Frustrating spins 3/2 on a 7-site fragment of the face-centred cubic lattice

All 7 sites have spin s = 3/2. H = Σ J Sᵢ·Sⱼ over 9 bonds:
J = 1 on 1–2, 2–5, 3–4, 4–5, 5–6, 5–7
J = x on 2–4, 3–5, 6–7
As x rises from 0, bound the first point x* at which the ground state's total spin changes.

Bounds are rounded outwards (lower ones down, upper ones up), and the intercepts and slopes of the states' lines are rounded up. Percentages come from the printed bounds.

Write H = A + xB. For x ≤ 0, Lieb–Mattis applies to the sublattices {1,3,5} and {2,4,6,7}, of spins 3×3/2 = 9/2 and 4×3/2 = 6, so S = 3/2. Let E be the lowest energy with S = 3/2, and F that of the other 10 sectors. Certified diagonalization (0.1 s) gives, at x = 0:
S | multiplets | energy ≥ | slope ⟨B⟩ ≤
1/2 | 210 | −15.224 | 2.988
3/2 | 364 | −16.655 | 5.971
5/2 | 426 | −16.023 | 5.826
7/2 | 400 | −15.080 | 5.474
9/2 | 315 | −13.680 | 5.271
The 6 sectors left out have energy ≥ −11.832.

Split B into solvable pieces:
  S₂·S₄ ≥ −(3/2)×(3/2 + 1) = −3.75
  S₃·S₅ ≥ −(3/2)×(3/2 + 1) = −3.75
  S₆·S₇ ≥ −(3/2)×(3/2 + 1) = −3.75
So B ≥ −3.75 − 3.75 − 3.75 = −11.25. By Weyl, F ≥ −16.023 − 11.25x while E's state at x = 0 gives E ≤ −16.654 + 5.971x, so x* ≥ 0.631/17.221 ≥ 0.0366.

E and F are concave, so they lie above their chords and below their states' lines ⟨A⟩ + x⟨B⟩. The spin holds while one of E's lines is under F's chords, and has changed once one of F's lines is under E's chords. A coarse scan first finds the spin changed at x = 0.5, so start there.
x = 0.5: E ≥ −14.234 with line −15.37 + 2.274x, and F ≥ −14.279 (S = 1/2) with line −13.982 − 0.591x.
  −16.654 + 5.971x minus F's chord is −0.631 at 0 and 0.6105 at 0.5, so x* ≥ 0.5×0.631/1.2415 ≥ 0.25.
  −13.982 − 0.591x minus E's chord is 2.673 at 0 and −0.0435 at 0.5, so x* ≤ 0.5×2.673/2.7165 ≤ 0.50.
x = 0.4: E ≥ −14.548 with line −16.104 + 3.894x, and F ≥ −14.303 (S = 1/2) with line −14.692 + 0.975x.
  [0, 0.4] is safe: at worst, where two of E's lines meet at 0.55/2.077, −15.072 < −14.885.
  −15.37 + 2.274x minus F's chord is −0.1574 at 0.4 and 0.046 at 0.5, so x* ≥ 0.4 + 0.1×0.1574/0.2034 ≥ 0.477.
  −13.982 − 0.591x minus E's chord is 0.3296 at 0.4 and −0.0435 at 0.5, so x* ≤ 0.4 + 0.1×0.3296/0.3731 ≤ 0.489.
x = 0.48: E ≥ −14.2827 with line −15.5523 + 2.6452x, and F ≥ −14.2701 (S = 1/2) with line −14.16 − 0.2293x.
  [0.4, 0.48] is safe: at worst, at 0.48, −14.282 < −14.271.
  −15.5523 + 2.6452x minus F's chord is −0.012504 at 0.48 and 0.0493 at 0.5, so x* ≥ 0.48 + 0.02×0.012504/0.061804 ≥ 0.4840.
  −14.16 − 0.2293x minus E's chord is 0.012636 at 0.48 and −0.04065 at 0.5, so x* ≤ 0.48 + 0.02×0.012636/0.053286 ≤ 0.4848.

So 0.4840 ≤ x* ≤ 0.4848. The width is 0.17% of the lower end, and Weyl's bound reached 7.6% of that end. To first order in x, S = 1/2 would cross at (−15.224 + 16.655)/(5.971 − 2.988) ≈ 0.480. Classical spins start to cant near 0.333. Further diagonalization finds a ground state with S = 1/2 at x = 0.486, 0.5, 1 and 1.5; S = 3/2 at x = 2, 3, 5 and 10.